H in a magnetic field of 4 and in a tube of radius 1.5, m = −1, odd in z: finding a lower bound with a short, complete proof

An electron moves at distance r from a charge 1 fixed at the origin, and at distance ρ from the z axis. A magnetic field of strength 4 is parallel to z. In the symmetric gauge, and with spin left out, it adds 4²/8 times the squared distance from the axis, and 4/2 times the angular momentum about it. A hard wall confines it to ρ ≤ 1.5. E is the lowest level with angular momentum −1 about the z axis that is odd in z. In atomic units
  H = −∇²/2 + V, with V = −1/r − 2 + 2ρ².
A large variational calculation gives E ≈ 2.36981 (computed). The task is to prove a lower bound without a basis set.

The configurations are 0 ≤ ρ ≤ r with ρ ≤ 1.5. The lowest state is unique and has no nodes beyond those that its symmetry forces, so it is χ times a function of r and ρ, where χ = (x − iy)z. As ∇²χ = 0, ∇²(χf) = χΔf, where Δf = ∇²f + 2∇χ·∇f/χ. Then
  |∇r|² = 1, |∇ρ|² = 1, ∇r·∇ρ = ρ/r, Δr = 6/r, Δρ = 3/ρ.

The local energy of φ = χ exp(−S) is
  W = Hφ/φ = V + ΔS/2 − |∇S|²/2.
For any state ψ of this form, integration by parts gives ⟨ψ|H − W|ψ⟩ = ∫|∇ψ − ψ∇φ/φ|²/2 ≥ 0, so E ≥ inf W (Barta's inequality). Here S must be finite inside the region. It may have cusps, but no kink across a surface, which would add a delta function to W. To be checked by hand, the proof must be short, so allow at most 30 terms in the numerator of W minus a constant, as one fraction in r and ρ. Limits are for ε → 0⁺. Proved bounds are rounded outwards.

A beam search adds simple terms to S one at a time, within that limit, with constants sized from the variational calculation. At each step it keeps up to three forms of S, judged by their gap to the computed E and the length of the numerator, and in all it tries about 130. The steps below retrace the start of the winning form, and show in hindsight that all but the last fall short of the final bound. Each new term is compared with others that are picked afterwards, from those that do clearly worse, or from the best few of those that are too long for the search.

Start with S = αr + β ln(2.25 − ρ²), for which
  W = (3α − 1)/r − α²/2 − 2 + 2ρ² − 4β/(2.25 − ρ²) + 2αβρ²/(r(2.25 − ρ²)) − 2(β² + β)ρ²/(2.25 − ρ²)².
A search over simple configurations finds a few that bound inf W from above.
  At r = 1.5 − ε, ρ = 1.5 − ε (at the wall, perpendicular to the axis), ε²W tends to C₁ = −β²/2 − β/2, which must not be negative.
  At r = 2, ρ = 0 (along the axis), W is W₁ = −α²/2 + 3α/2 − 16β/9 − 5/2.
So inf W ≤ W₁ + 3C₁ = −α²/2 − 3β²/2 + 3α/2 − 59β/18 − 5/2 = 101/243 − (2α − 3)²/8 − (54β + 59)²/1944. Whatever the coefficients, that is at most 0.5.

Some candidates for a term γf, with all the coefficients optimized (computed):
  f | terms in the numerator | best γ | inf W
  rρ²/(10 + r²) | 42 | no gain (meaning under about 1% of what is left to gain)
  ρ² | 8 | 0.66 | 1.91
  ρ⁴/(1 + r)⁴ | 60 | no gain
  ρ²/(1 + ρ²) | 15 | 1.2 | 1.65
Another candidate within the limit, ρ²/(2 + ρ), does better at this step. But the winning form has f = ρ², for which Δf = 8, so that S = αr + β ln(2.25 − ρ²) + γρ².
The winning form has two more terms, ρ⁴/r and ρ²/r, which raise inf W to about 2.276 (computed). But no short proof is found beyond this step, so stop here.
This step's optimum has α ≈ 0.360, β ≈ −0.752 and γ ≈ 0.658. To leave room to round the coefficients, aim for E ≥ 1.85. No short proof of that is found, so settle for E ≥ 1.7. The best bound proved along the way is E ≥ 1.85, with S = 7r/20 − 31 ln(2.25 − ρ²)/40 + 13ρ²/20, but its proof is not short enough to check by hand.

Round the coefficients to fractions one at a time, optimizing the rest again. Repeat with larger denominators, and keep the shortest proof found. With S = r/3 − 3 ln(2.25 − ρ²)/4 + 2ρ²/3,
  ∂S/∂r = 1/3
  ∂S/∂ρ = 4ρ/3 + 3ρ/(2(2.25 − ρ²)) = 2ρ(27 − 8ρ²)/(3(9 − 4ρ²))
  ΔS = 2/r + 16/3 + 6/(2.25 − ρ²) + 3ρ²/(2.25 − ρ²)²
Multiply W − 1.7 by D = 90r(9 − 4ρ²)², which is positive, one part at a time:
  D(V − 1.7) = −7290 − 26973r + 6480ρ² + 38556rρ² − 1440ρ⁴ − 18288rρ⁴ + 2880rρ⁶
  DΔS/2 = 7290 + 29160r − 6480ρ² − 19440rρ² + 1440ρ⁴ + 3840rρ⁴
  D|∇S|²/2 = 5r(9 − 4ρ²)² + 20ρ²(27 − 8ρ²)(9 − 4ρ²) + 20rρ²(27 − 8ρ²)²
    = 405r + 4860ρ² + 14220rρ² − 3600ρ⁴ − 8560rρ⁴ + 640ρ⁶ + 1280rρ⁶
  N = D(W − 1.7) = 1782r − 4860ρ² + 4896rρ² + 3600ρ⁴ − 5888rρ⁴ − 640ρ⁶ + 1600rρ⁶
Put r = 3v/2 + w and ρ = 3v/2, with 0 ≤ v ≤ 1 and w ≥ 0. Then
  2N = 5346v + 3564w − 21870v² + 33048v³ + 22032v²w + 36450v⁴ − 89424v⁵ − 59616v⁴w − 14580v⁶ + 54675v⁷ + 36450v⁶w
    = 400v²w(7 − 9v²)² + 3000v⁴(2 − 3v²)² + 400v⁴(5 − 6v)² + 2v⁴(1 − v)²(79 + 5000v + 1925v²w) + 4(1 − v³)(2369w + 1216vw + 225v⁵)/3 + 2(1 − v)⁴(7047v + 608w + 4650v⁴ + 2340v³w)/3 + 162v(1 − v)⁶(4 + 5v) + v³(1 − v)²(1 − v²)(30613v + 3220w + 4680vw) + 181v⁴ + 61v⁷ + 3v⁸ + 830v⁸w
In the final forms, every term is a product of squares and of factors that are nonnegative in the allowed ranges, so W ≥ 1.7 everywhere, and E ≥ 1.7.